At which order in the interaction does each density-matrix bound fail? Nitrosyl chloride (ClNO), (6e, 6o)

The model geometry is Cs, with these bond lengths in Å: N–Cl 1.96; N–O 1.13. Angle: O–N–Cl 114°. H is the Coulomb Hamiltonian of 6 electrons in the 6 active orbitals of a ¹A′ CASSCF/def2-SVP solution, with 13 inner orbitals (11 a′, 2 a″) kept full. The orbitals listed are the canonical Hartree–Fock orbitals of this H. This finite model is defined by its integrals in double precision, and its lower bounds say nothing about the continuum.

Orbitals (Cs labels; main atomic weights):
1 (a′): σ(N–O); O 2p 54%, N 2p 38%
2 (a″): π(N–O); O 2p 59%, N 2p 40%
3 (a′): σ(N–Cl); Cl 3p 57%, N 2p 40%
4 (a′): σ*(N–Cl); N 2p 48%, Cl 3p 36%
5 (a″): π*(N–O); N 2p 57%, O 2p 39%
6 (a′): σ*(N–O); N 2p 34%, O 2p 28%, N 2s 15%

The determinant Φ with occupations |222000⟩ lies at −588.4366 hartree. E is H's lowest singlet eigenvalue, in millihartree (mEh) from there, and −E will be called the correlation energy. Now let F be Φ's Fock operator and H(λ) = F + λ(H − F), with integrals again in double precision. E(λ) is its lowest singlet eigenvalue minus ⟨Φ|H(λ)|Φ⟩. How do the lower bounds on E(λ)/λ² depend on λ?

Energy bounds are rounded outwards (lower ones down, upper ones up). The gaps and percentages that follow come from the printed numbers.

⟨H⟩ is linear in the one- and two-electron density matrices (the moments), so its minimum under conditions that every state obeys is a lower bound, here certified in interval arithmetic. The minimizing moments are called the optimum. With annihilators a, occupations n = a†a and their total N, ⟨B†B⟩ ≥ 0 for any linear combination B of monomials aa (D), a†a† (Q) or a†a (G). For aaa (T1) or a†aa (T2), the three-electron terms cancel in ⟨B†B + BB†⟩ ≥ 0. The moments are spin-invariant, and obey the sum rules ⟨X(N − 6)⟩ = ⟨XS_z⟩ = 0 for X = 1 or a†a.

The orbital energies are −1127, −718, −510, 121, 161, 976 mEh. As λ → 0, E/λ² tends to the MP2 energy. In it, moving electrons i,j → a,b gives −c(x² + y² − xy)/Δ, with the repulsion integrals x = (i,a|j,b) and y = (i,b|j,a), the rise Δ in orbital energies, and c = 1, 2 or 4 orderings of the indices. The largest terms are:
1,2 → 5,6: (1,5|2,6) = 23 and (1,6|2,5) = 169, so −4×(23² + 169² − 23×169)/2982 = −33.8
2,2 → 5,5: (2,5|2,5) = 207, so −207²/1758 = −24.4
3,3 → 4,4: (3,4|3,4) = 158, so −158²/1262 = −19.8
1,1 → 6,6: (1,6|1,6) = 220, so −220²/4206 = −11.5
2,3 → 4,5: (2,4|3,5) = −7 and (2,5|3,4) = −41, so −4×(7² + 41² − 7×41)/1510 = −3.8
1,3 → 4,6: (1,4|3,6) = −10 and (1,6|3,4) = −47, so −4×(10² + 47² − 10×47)/2734 = −2.7
From unrounded integrals, all terms add up to −97.14 (uncertified).

Bounds on E/λ², from above by the numerically exact full-CI state Ψ, with each gap as a share of that correlation energy. Pauli caps each spin orbital at one electron, and – was not solved.
λ | weight of Φ | upper | D+Pauli | DQ | DG | DQG | DQG+T1 | DQG+T1+T2
1/32 | 0.99995 | −97.6754 | −20579 (20969%) | −382 (291%) | −101.10 (3.5%) | −99.093 (1.5%) | −97.7766 (0.10%) | –
1/16 | 0.99981 | −98.2229 | −10694 (10787%) | −384 (291%) | −101.68 (3.5%) | −99.673 (1.5%) | −98.3282 (0.11%) | –
1/8 | 0.9992 | −99.3560 | −5742 (5679%) | −388 (291%) | −102.90 (3.6%) | −100.886 (1.5%) | −99.4790 (0.12%) | −99.3571 (0.0011%)
1/4 | 0.9966 | −101.7891 | −3247 (3090%) | −397 (290%) | −105.55 (3.7%) | −103.533 (1.7%) | −101.9872 (0.19%) | −101.7959 (0.0067%)
1/2 | 0.9845 | −107.4633 | −1981 (1743%) | −417 (288%) | −111.93 (4.2%) | −109.89 (2.3%) | −107.990 (0.49%) | −107.5066 (0.040%)
1 | 0.909 | −123.799 | −1400 (1031%) | −467 (277%) | −131.02 (5.8%) | −129.07 (4.3%) | −125.707 (1.5%) | −124.089 (0.23%)
2 | 0.215 | −203.177 | −1003 (394%) | −729 (259%) | −213.97 (5.3%) | −211.62 (4.2%) | −205.26 (1.0%) | −203.593 (0.20%)
−1/2 | 0.9901 | −89.9335 | −2575 (2763%) | −351 (290%) | −93.48 (3.9%) | −91.621 (1.9%) | −90.387 (0.50%) | −89.9447 (0.012%)
−1 | 0.965 | −84.6118 | −1701 (1910%) | −329 (289%) | −88.80 (4.9%) | −87.12 (3.0%) | −85.960 (1.6%) | −84.6787 (0.079%)
seconds at λ = 1 | – | – | 0.02 | 0.03 | 0.04 | 0.05 | 0.08 | 0.4

If a gap in E goes as λᵖ, then doubling λ multiplies the gap in E/λ² by 2ᵖ⁻².
conditions | λ | p
D+Pauli | 1/32 to 1/16 | 2 + log₂(10595.7771/20481.3246) = 1.0
DQ | 1/32 to 1/16 | 2 + log₂(285.7771/284.3246) = 2.0
DG | 1/32 to 1/16 | 2 + log₂(3.4571/3.4246) = 2.0
DQG | 1/32 to 1/16 | 2 + log₂(1.4501/1.4176) = 2.0
DQG+T1 | 1/32 to 1/16 | 2 + log₂(0.1053/0.1012) = 2.1
DQG+T1+T2 | 1/4 to 1/2 | 2 + log₂(0.0433/0.0068) = 4.7
To judge by these couplings: D+Pauli fails already at first order; DQ, DG, DQG and DQG+T1 get the second-order (MP2) term wrong; DQG+T1+T2 has an error that falls much faster than λ².

An eigenvalue is the least value of a condition's mean square over B with coefficients of norm 1. These are uncertified, like the moments below (– if above −10⁻⁵).
λ | 1/8 | 1/4 | 1/2 | 1 | 2 | −1/2 | −1
G at the DQ optimum | −0.016 | −0.066 | −0.26 | −0.91 | −2.0 | −0.17 | −0.44
T1 at the DQG optimum | −0.00006 | −0.00024 | −0.00094 | −0.0067 | −0.047 | −0.00099 | −0.0029
T2 at the DQG optimum | −0.00008 | −0.00034 | −0.0016 | −0.011 | −0.080 | −0.0015 | −0.0042

At λ = 1/4, the DQ optimum violates G, for example on orbitals 3 [σ(N–Cl)] and 4 [σ*(N–Cl)]. Take B₁ = a†₄↓a₃↓ and B₂ = a†₃↑a₄↑.
rounded mean of | Ψ | DQ
B₁†B₁ = n₃↓(1−n₄↓) = n₃↓ − n₃↓n₄↓ | 0.999 | 0.993
B₂†B₂ = (1−n₃↑)n₄↑ = n₄↑ − n₃↑n₄↑ | 0.001 | 0.000
B₁†B₂ = a†₃↓a₄↓a†₃↑a₄↑ = a†₃↑a†₃↓a₄↓a₄↑ | −0.035 | −0.081
For B = B₁ + 8B₂, the last column gives ⟨B†B⟩ = 0.993 + 64×0.000 − 16×0.081 = −0.303, against 0.503 in Ψ.

At λ = 1/4, the DQG optimum violates T1, for example on orbitals 1 [σ(N–O)], 3 [σ(N–Cl)], 4 [σ*(N–Cl)] and 6 [σ*(N–O)]. Take B₁ = a₄↑a₃↓a₁↑ and B₂ = a₆↑a₁↓a₁↑ (braces are anticommutators).
rounded mean of | Ψ | DQG
{B₁†, B₁} = n₁↑n₃↓n₄↑ + (1−n₁↑)(1−n₃↓)(1−n₄↑) = 1 − n₁↑ − n₃↓ − n₄↑ + n₁↑n₃↓ + n₁↑n₄↑ + n₃↓n₄↑ | 0.00011 | 0.00005
{B₂†, B₂} = n₁↑n₁↓n₆↑ + (1−n₁↑)(1−n₁↓)(1−n₆↑) | 0.00002 | 0.00001
{B₁†, B₂} = [n₁↑ + (1−n₁↑)]a†₃↓a†₄↑a₆↑a₁↓ = a†₃↓a†₄↑a₆↑a₁↓ | 0.00001 | 0.00012
In the last column the cross term's size exceeds the Cauchy–Schwarz limit √(0.00005×0.00001) = 0.00002. For B = B₁ − B₂, ⟨B†B + BB†⟩ = 0.00005 + 0.00001 − 2×0.00012 = −0.00018, against 0.00011 in Ψ.

At λ = 1/4, the DQG optimum violates T2, for example on orbitals 1 [σ(N–O)], 3 [σ(N–Cl)], 4 [σ*(N–Cl)] and 6 [σ*(N–O)]. Take B₁ = a†₃↓a₃↑a₁↓ and B₂ = a†₆↑a₄↑a₃↑.
rounded mean of | Ψ | DQG
{B₁†, B₁} = n₁↓n₃↑(1−n₃↓) + (1−n₁↓)(1−n₃↑)n₃↓ = n₃↓ + n₁↓n₃↑ − n₁↓n₃↓ − n₃↑n₃↓ | 0.00011 | 0.00008
{B₂†, B₂} = n₃↑n₄↑(1−n₆↑) + (1−n₃↑)(1−n₄↑)n₆↑ | 0.00002 | −0.00003
{B₁†, B₂} = −[n₃↑ + (1−n₃↑)]a†₁↓a†₆↑a₄↑a₃↓ = −a†₁↓a†₆↑a₄↑a₃↓ | −0.00001 | −0.00012
The last column's −0.00003 for B₂ is already impossible, and the cross term makes it worse. For B = B₁ + B₂, ⟨B†B + BB†⟩ = 0.00008 − 0.00003 − 2×0.00012 = −0.00019, against 0.00011 in Ψ.

At λ = 2, the DQ optimum violates G, for example on orbitals 3 [σ(N–Cl)] and 6 [σ*(N–O)]. For B = a†₃↑a₆↓, B†B = (1−n₃↑)n₆↓ = n₆↓ − n₃↑n₆↓ has the mean 0.035 in Ψ, but −0.546 in that optimum.

At λ = −1, the DG optimum violates Q, for example on orbitals 1 [σ(N–O)], 3 [σ(N–Cl)] and 4 [σ*(N–Cl)]. Take B₁ = a†₄↑a†₄↓, B₂ = a†₃↑a†₃↓ and B₃ = a†₁↑a†₁↓.
rounded mean of | Ψ | DG
B₁†B₁ = (1−n₄↑)(1−n₄↓) = 1 − n₄↑ − n₄↓ + n₄↑n₄↓ | 0.9863 | 0.9858
B₂†B₂ = (1−n₃↑)(1−n₃↓) = 1 − n₃↑ − n₃↓ + n₃↑n₃↓ | 0.0084 | 0.0086
B₃†B₃ = (1−n₁↑)(1−n₁↓) = 1 − n₁↑ − n₁↓ + n₁↑n₁↓ | 0.0023 | 0.0022
B₁†B₂ = a₄↓a₄↑a†₃↑a†₃↓ = a†₃↑a†₃↓a₄↓a₄↑ | 0.0903 | 0.0945
B₁†B₃ = a₄↓a₄↑a†₁↑a†₁↓ = a†₁↑a†₁↓a₄↓a₄↑ | 0.0054 | 0.0205
B₂†B₃ = a₃↓a₃↑a†₁↑a†₁↓ = a†₁↑a†₁↓a₃↓a₃↑ | 0.0008 | −0.0013
For B = B₁ − 7B₂ − 5B₃, the last column gives ⟨B†B⟩ = 0.9858 + 49×0.0086 + 25×0.0022 − 14×0.0945 − 10×0.0205 − 70×0.0013 = −0.1568, against 0.1932 in Ψ.

The DQ gap is 48 times the DG gap with repulsion (λ = 1), and 58 times it with attraction (λ = −1).